Proving the ground-state spin of a C₇H₅ cation with two squares as a site energy varies

The neutral parent is C₇H₅, with the SMILES [CH2]C1=C2C=CC2=C1. Its seven carbons, numbered in that order, have one π orbital each, and the eight bonds are 1–2–…–7, 2–7 and 3–6. The Hamiltonian is H = −t Σ hᵢⱼ + U Σ nᵢ↑nᵢ↓ + V Σ (nᵢ − 1)(nⱼ − 1), where hᵢⱼ = Σσ (c†ᵢσ cⱼσ + h.c.) hops along a bond. Here t = 1, U = 4 and V = 1 on the bonds, so energies are in units of t.

Let H(λ) be this Hamiltonian with the energy of atom 4 raised by λ. E(S) is the finite model's lowest energy with six electrons and total spin S. Which spin is lowest at each point of 0.5 ≤ λ ≤ 2?

Lower bounds are rounded down, intervals where the spin is proved are rounded inwards, and those that contain a crossing outwards. Percentages come from the printed intervals.

Values on a grid prove nothing in between, but each E is a minimum of functions linear in λ, and so is concave. It therefore lies above the chord through any two lower bounds, between their points, and below the straight line ⟨H(λ)⟩ of any one trial state, whose slope is that state's occupation of the shifted sites. The lower bounds below come from verified Cholesky factorizations (the numbers of multiplets are 490 for S = 0 and 588 for S = 1; 0.6 s in all), and the lines from the lowest state at each point, rounded upwards.

λ | E(0) ≥ | line above E(0) | E(1) ≥ | line above E(1) | other spins ≥
0.5 | −5.3082 | −5.743 + 0.8699λ | −5.1312 | −5.446 + 0.6297λ | −4.1094
1.17 | −4.7764 | −5.6094 + 0.7121λ | −4.7751 | −5.289 + 0.4394λ | −3.6888
1.2 | −4.7552 | −5.6001 + 0.7042λ | −4.7620 | −5.2801 + 0.4319λ | −3.6732
2 | −4.2799 | −5.242 + 0.4811λ | −4.4855 | −5.03 + 0.2723λ | −3.3465

The lines above E(1) from λ = 1.2 and 2 meet at λ ≈ 1.56704, at a height of −4.6033. The nearest rival chord, under E(0), is at −4.5371 there and clears both ends too, so S = 1 on that whole interval. Between λ = 1.17 and 1.2, the chord under E(1) minus the line −5.6094 + 0.7121λ above E(0) goes from 0.001143 to −0.00712, which gives S = 0 from 1.17 up to 1.1741. Between λ = 1.2 and 1.17, the chord under E(0) minus the line −5.2801 + 0.4319λ above E(1) goes from 0.00662 to −0.001623, which gives S = 1 from 1.2 down to 1.176. The points were chosen one at a time, each near the middle of a long stretch that was still open. Using every interval's chords and the lines from its two ends, they decide this much:

point added | proved | share of the range left open
0.5 and 2 | S = 0 on (0.5, 0.9); S = 1 on (1.51, 2) | 41%
1.2 | S = 0 on (0.5, 1.16); S = 1 on (1.182, 2) | 1.5%
1.17 | S = 0 on (0.5, 1.1741); S = 1 on (1.1757, 2) | 0.11%

The singlet and the triplet cross somewhere in 1.1741 ≤ λ ≤ 1.1757. At λ = 1.17 their lines' slopes are 0.7121 and 0.4394, so raising λ favours the triplet.